Moment bounds for a tetrahedron of two-orbital ions with 10 electrons

The cluster has eight orbitals and 10 electrons, with model parameters in eV:
- ions A, B, C and D: orbitals a and b at ε = 0, with b raised by 0.5; U = 5, J = 0.8
Each atom has Σ εᵢnᵢ + U Σ nᵢ↑nᵢ↓, plus Kanamori's (U − 5J/2)nᵢnⱼ − 2J Sᵢ·Sⱼ + J(c†ᵢ↑c†ᵢ↓cⱼ↓cⱼ↑ + h.c.) for each pair of its orbitals. The hopping −t Σσ (c†ᵢσ cⱼσ + h.c.) has t = 1 for A(a)–B(a), B(a)–C(a), C(a)–D(a), A(a)–D(a), A(a)–C(a) and B(a)–D(a).

E(S) is this finite model's lowest energy with total spin S, measured from 29.2 eV, the rounded minimum without hopping. Do high-degree operators on single atoms or bilinears between atoms give the better lower bound?

Bounds are rounded outwards (lower ones down, upper ones up, after a tiny safety margin that can shift even round values). Gaps and percentages come from the printed numbers, and those marked ≤ are rounded up.

Writing n(s) for n electrons with spin s, the interacting atoms have these lowest energies at and near their fillings:
- A, B, C and D: 1(1/2) at 0; 2(0) at 4.557; 2(1) at 3.1; 3(1/2) at 11.5; 4(0) at 23

Without hopping, a lowest state has 2(1) on A, 2(1) on B, 3(1/2) on C and 3(1/2) on D, at 3.1 + 3.1 + 11.5 + 11.5. With it, numerical eigenvectors give E(0) ≤ −1.9999, E(1) ≤ −1.99999, E(2) ≤ −1.99999 and E(3) ≤ −2.07923. For certified lower bounds we minimize ⟨H⟩ over symmetric moments that make ⟨X†Y⟩ positive semidefinite for X and Y in one list for the whole cluster, in a state annihilated by Σnᵢ − 10, by the total Sᶻ − S and S⁺, and by operators that lead to an impossible sector. The list always has 1, c, c† and the bilinears within each atom.

One route adds the bilinears between atoms, which gives the D, Q and G conditions. The other makes each interacting atom's density matrix positive, and adds the spin-½ parts of its cubic operators c†cc and quintic ones c†c†ccc, with adjoints, in which just one orbital, a hopping one, appears an odd number of times. For example, with A's orbitals numbered in order, the commutator of c₁↑ with that atom's energy is 5n₁↓c₁↑ + 2.6n₂↑c₁↑ + 3.4n₂↓c₁↑ − 0.8S⁻₂c₁↓ + 0.8c†₁↓c₂↓c₂↑. Spin dressing adds Sᶻc↑ + S⁻c↓, with an ion's spin and another atom's hopping electron.

constraints | moments for each S | seconds | E(1) ≥ | E(2) ≥ | E(3) ≥ | gap/|E(3)|
atomic density matrices | 35, 35, 35 | 0.2 | −3.001 | −3.001 | −2.501 | 20%
those + cubic | 63, 63, 63 | 0.5 | −2.643 | −2.572 | −2.196 | 5.6%
those + cubic + quintic | 123, 123, 123 | 0.7 | −2.407 | −2.388 | −2.196 | 5.6%
DQG | 53, 53, 53 | 0.5 | −2.754 | −2.727 | −2.07924 | ≤0.01%
DQG + atomic density matrices | 58, 58, 58 | 0.6 | −2.439 | −2.324 | −2.07924 | ≤0.01%
both routes | 138, 138, 138 | 2.0 | −2.362 | −2.211 | −2.07924 | ≤0.01%
both + spin dressing | 180, 180, 180 | 3.2 | −2.134 | −2.176 | −2.07924 | ≤0.01%

For the septet, which hopping takes down to −2.08 eV, DQG ends within 0.01 meV, while the atomic route leaves 116.77 meV. The trial states put the quintet 79.24 meV above the septet, but the best bracket on E(2) is 176.01 meV wide, so the table doesn't prove that order. These are some uncertified optimal moments for S = 3, each rounded on its own, where a hop is Σσ (c†c + h.c.).

mean of | first row | with cubic | DQG | last row | trial state, symmetrized
electrons in A(a) | 1.250 | 1.324 | 1.250 | 1.250 | 1.250
electrons in A(b) | 1.250 | 1.176 | 1.250 | 1.250 | 1.250
spin squared on A | 1.375 | 1.381 | 1.388 | 1.388 | 1.388
hop A(a)–B(a) | 0.500 | 0.447 | 0.473 | 0.473 | 0.473
spin product of A and B | 0.542 | 0.540 | 0.537 | 0.537 | 0.537

Scaling every hopping changes the comparison as follows.

S | factor | E(S) ≤ | with cubic | gap | DQG | gap
1 | 0.25 | −0.49999 | −0.50001 | ≤0.01% | −1.165 | 133%
1 | 0.5 | −0.99999 | −1.00001 | ≤0.01% | −1.621 | 62%
1 | 2 | −4.8096 | −6.101 | 27% | −5.527 | 15%
1 | 4 | −14.5297 | −14.847 | 2.2% | −14.720 | 1.3%
2 | 0.25 | −0.49999 | −0.50001 | ≤0.01% | −1.131 | 126%
2 | 0.5 | −0.99999 | −1.00001 | ≤0.01% | −1.585 | 59%
2 | 2 | −4.9291 | −5.840 | 18% | −5.413 | 9.8%
2 | 4 | −12.7480 | −12.973 | 1.8% | −12.889 | 1.1%
3 | 0.25 | −0.49999 | −0.50001 | ≤0.01% | −0.50001 | ≤0.01%
3 | 0.5 | −0.99999 | −1.00001 | ≤0.01% | −1.00001 | ≤0.01%
3 | 2 | −4.98434 | −5.0355 | 1.0% | −4.98435 | ≤0.01%
3 | 4 | −10.92295 | −10.9483 | 0.23% | −10.92296 | ≤0.01%